Three-photon Rabi model with a Kerr term: can a converged truncation be trusted?

A doublet (σz = ±1, σ₊ = σ₋† = |↑⟩⟨↓|) couples to an untruncated oscillator a. In units of a's quantum,
H = a†a + 2.5σz + 0.002a†²a² + 0.04(a³ + a†³)(σ₊ + σ₋).
Among the states that H connects to |0,↓⟩ (no quanta), the lowest level seems to settle when a few are kept. Is that plateau the sector's ground energy?

Bounds are rounded outwards (lower ones down, upper ones up). Gaps and percentages come from the printed numbers, and the percentage for the plateau is rounded up.

a³σ₊ annihilates |0,↓⟩, and a†³σ₊ and a†³σ₋ alternately generate |0,↓⟩, |3,↑⟩, |6,↓⟩, |9,↑⟩, |12,↓⟩, …. In this chain d(n) = ⟨n|H|n⟩ and β(n) = ⟨n−1|H|n⟩², counting sites from 0.
|6j,↓⟩: d(2j) = 6j − 2.5 + 0.002(6j)(6j−1) = 0.072j² + 5.988j − 2.5, β(2j) = 0.0016(6j)(6j−1)(6j−2).
|6j+3,↑⟩: d(2j+1) = (6j+3) + 2.5 + 0.002(6j+3)(6j+2) = 0.072j² + 6.06j + 5.512, β(2j+1) = 0.0016(6j+3)(6j+2)(6j+1).
Thus d = −2.5, 5.512, 3.56, 11.644, 9.764, 17.92, 16.112, 24.34, … and β = 0, 0.0096, 0.192, 0.8064, 2.112, 4.368, 7.8336, 12.768, ….

Cut after sites 1, 2, 3, 4, 6 and 8, the chain gives the upper bounds −2.50119802, −2.50120277, −2.50120282, −2.50120282, −2.50120282 and −2.50120282.

Further along, a flat wave of alternating sign has about this energy:
n | (d(n) + d(n+1))/2 | β(n+1) | β(n+2) | mean d minus both √β
2 | 7.602 | 0.8064 | 2.112 | 5.25
4 | 13.842 | 4.368 | 7.8336 | 8.95
10 | 33.426 | 52.3776 | 68.544 | 17.9
20 | 68.946 | 381.2256 | 439.296 | 28.5
40 | 150.786 | 2905.1616 | 3124.8 | 41.0
100 | 482.706 | 44069.2896 | 45395.712 | 59.7
200 | 1323.906 | 349066.5696 | 354311.232 | 138
400 | 4086.306 | 2778645.1296 | 2799502.272 | 746

For any weight q > 0, a link can lower the energy by at most qψ(n)² + (β/q)ψ(n−1)², by a completed square. So H ≥ diag R, with R(n) = d(n) − q(n) − β(n+1)/q(n+1) and q(0) = 0. The weights q(2j) = 0.002(6j)(6j−1) and q(2j+1) = 0.002(6j+3)(6j+2) give
R(2j) = 0.072j² + 5.988j − 2.5 − 0.002(6j)(6j−1) − 0.8(6j+1) = 1.2j − 3.3,
R(2j+1) = 0.072j² + 6.06j + 5.512 − 0.002(6j+3)(6j+2) − 0.8(6j+4) = 1.2j + 2.3.
So the lowest energy is E ≥ R(0) = −3.3.

Now keep up to 5 sites exact. Beyond site 4, R(n) ≥ R(6) = 0.3 ≥ x = −2.50122, so there the pivots of H − x, eliminated inwards by p(n) = d(n) − x − β(n+1)/p(n+1), are at least q(n). From q(5) = 0.42, rounding down:
p(4): 12.26522 − 4.368/0.42 → 1.86522
p(3): 14.14522 − 2.112/1.86522 → 13.01291
p(2): 6.06122 − 0.8064/13.01291 → 5.99925
p(1): 8.01322 − 0.192/5.99925 → 7.98121
p(0): 0.00122 − 0.0096/7.98121 → 0.00001
All are positive, so E ≥ −2.50122. Each row below is a separate certificate, whose pivots keep more digits than the worked ones. With S = d(0) − E ≈ 0.00120:
last site kept | lower (pivots) | upper (chain cut there) | gap/S | time
1 | −2.50200 | −2.50119 | 0.68 | 5 ms
2 | −2.501264 | −2.501202 | 0.052 | 5 ms
3 | −2.501202884 | −2.501202822 | 5.2e-5 | 7 ms
4 | −2.5012028269 | −2.5012028234 | 2.9e-6 | 5 ms

So the plateau is the lowest level, to within 0.0006% of S. The last trial state peaks on site 0, |0,↓⟩, with ⟨a†a⟩ ≈ 4.57e-4 and ⟨σz⟩ ≈ −1.000 (uncertified). The first bound is short by 66566% of S.